Free energy of a four-colour plaquette model on the square lattice

Each site of the infinite square lattice has one of the colours a, b, c, d. Counting the distinct colours in it, each 2×2 block has Boltzmann weight 2 with one colour or two colours; 1 with four colours; and is otherwise forbidden. Bound κ = lim Z^(1/N), where Z sums these weights on a rectangle of N sites with free boundaries. The free energy per site is −kT ln κ.

Bounds are rounded outwards (lower ones down, upper ones up), and the gaps between them come from the printed numbers.

Let λₙ and μₙ be the growth factors of Z per row on an open strip and on a cylinder, with rows of n sites. Building Z column by column instead uses a matrix S that is symmetric, because the weights are mirror symmetric. Rayleigh's principle for S, with half of a strip as trial vector, gives κ^(n−m) ≥ λₙ/λₘ for odd m < n, and tr Sⁿ gives κⁿ ≤ μₙ for even n (Calkin–Wilf).

Each growth factor is the top eigenvalue of a transfer matrix T. Rows equivalent under spatial symmetry or any permutation of the states form one class. Entry (i, j) sums the weights of all rows of class j that can follow one of class i. Rows that are forbidden, or that nothing can follow, are left out.

Strip of 1, on a alone: λ₁ = 4.
Strip of 2, on aa, ab: T = [8 12; 4 6], so λ₂ = 14.
Cylinder of 2, joined both ways round, on aa, ab: T = [16 24; 8 10], so μ₂ = 13 + √201 ≈ 27.177.
Strip of 3, on aaa, aab, aba, abc: T = [16 48 24 24; 8 28 8 12; 8 16 10 0; 4 12 0 9] maps (27, 14, 10, 6) to (1488, 760, 540, 330), so 540/10 ≤ λ₃ ≤ 1488/27. Numerically, λ₃ ≈ 54.566.
Cylinder of 3, on aaa, aab, abc: T = [32 144 0; 16 52 0; 0 0 14] has the characteristic factor x² − 84x − 640, so μ₃ = 42 + 2√601 ≈ 91.031.
Strip of 4, on aaaa, aaab, aaba, aabb, aabc, abab, abac, abba, abbc, abca, abcd: T = [32 96 96 48 96 48 96 48 48 0 0; 16 56 48 32 40 16 40 16 24 8 8; 16 48 36 16 16 16 20 16 16 0 0; 16 64 32 24 48 16 32 16 32 16 24; 8 20 8 12 38 0 12 4 16 10 12; 16 32 32 16 0 18 0 16 0 0 0; 8 20 10 8 12 0 15 0 12 0 0; 16 32 32 16 16 16 0 20 0 0 16; 8 24 16 16 32 0 24 0 18 8 0; 0 8 0 8 20 0 0 0 8 14 0; 0 8 0 12 24 0 0 8 0 0 15] maps (289, 147, 110, 144, 58, 84, 45, 91, 66, 20, 25) to (62288, 31608, 23628, 31064, 12524, 18120, 9667, 19644, 14188, 4296, 5399), so 23628/110 ≤ λ₄ ≤ 5399/25. Numerically, λ₄ ≈ 215.31.
Cylinder of 4, on aaaa, aaab, aabb, aabc, abab, abac, abcd: T = [64 384 192 0 96 192 0; 32 168 64 0 32 40 0; 32 128 72 0 32 0 32; 0 0 0 84 0 0 0; 32 128 64 0 34 0 0; 16 40 0 0 0 25 0; 0 0 32 0 0 0 25], so μ₄ ≈ 341.02.

Each eigenvalue lies between a Rayleigh quotient and the largest ratio (Tv)ᵢ/vᵢ of a positive vector (Collatz–Wielandt), and what follows uses those enclosures unrounded, or the exact values. The table takes the best m, and gives the least gap so far in ln κ over the estimated entropy, Δ ≈ 0.74 per site. The time at n = 5 includes finding μ₅.
n | m | κ ≥ | κ ≤ | gap/Δ | time
2 | 1 | 3.5000 | 5.2132 | 54% | <0.01 s
3 | 1 | 3.6934 | – | 47% | <0.01 s
4 | 3 | 3.9457 | 4.2973 | 12% | <0.01 s
5 | 3 | 3.9668 | – | 11% | 0.02 s
6 | 5 | 4.0087 | 4.1588 | 5.0% | 0.07 s
7 | 5 | 4.0156 | – | 4.7% | 0.07 s
8 | 7 | 4.0316 | 4.1156 | 2.8% | 1 s
9 | 7 | 4.0349 | – | 2.7% | 2 s

The trial vector may also weight the states a, b, c, d along each side of the strip: (1, 6, 6, 1) lifts √(λ₃/λ₁) from 3.6934 to 4.0257, and (1, 4, 4, 1) lifts λ₄/λ₃ from 3.9457 to 4.0571.

Altogether 4.0571 ≤ κ ≤ 4.1156, so 1.400 ≤ ln κ ≤ 1.415. With all weights raised to the powers 1 ∓ 0.5, μ₈ gives κ ≤ 2.9190 and κ ≤ 5.8124. As ln κ is convex in that power, chords to κ ≥ 4.0571 bound its slope, the mean log weight per site: 0.658 ≤ ⟨ln w⟩ ≤ 0.720. So the entropy has 0.680 ≤ ln κ − ⟨ln w⟩ ≤ 0.757.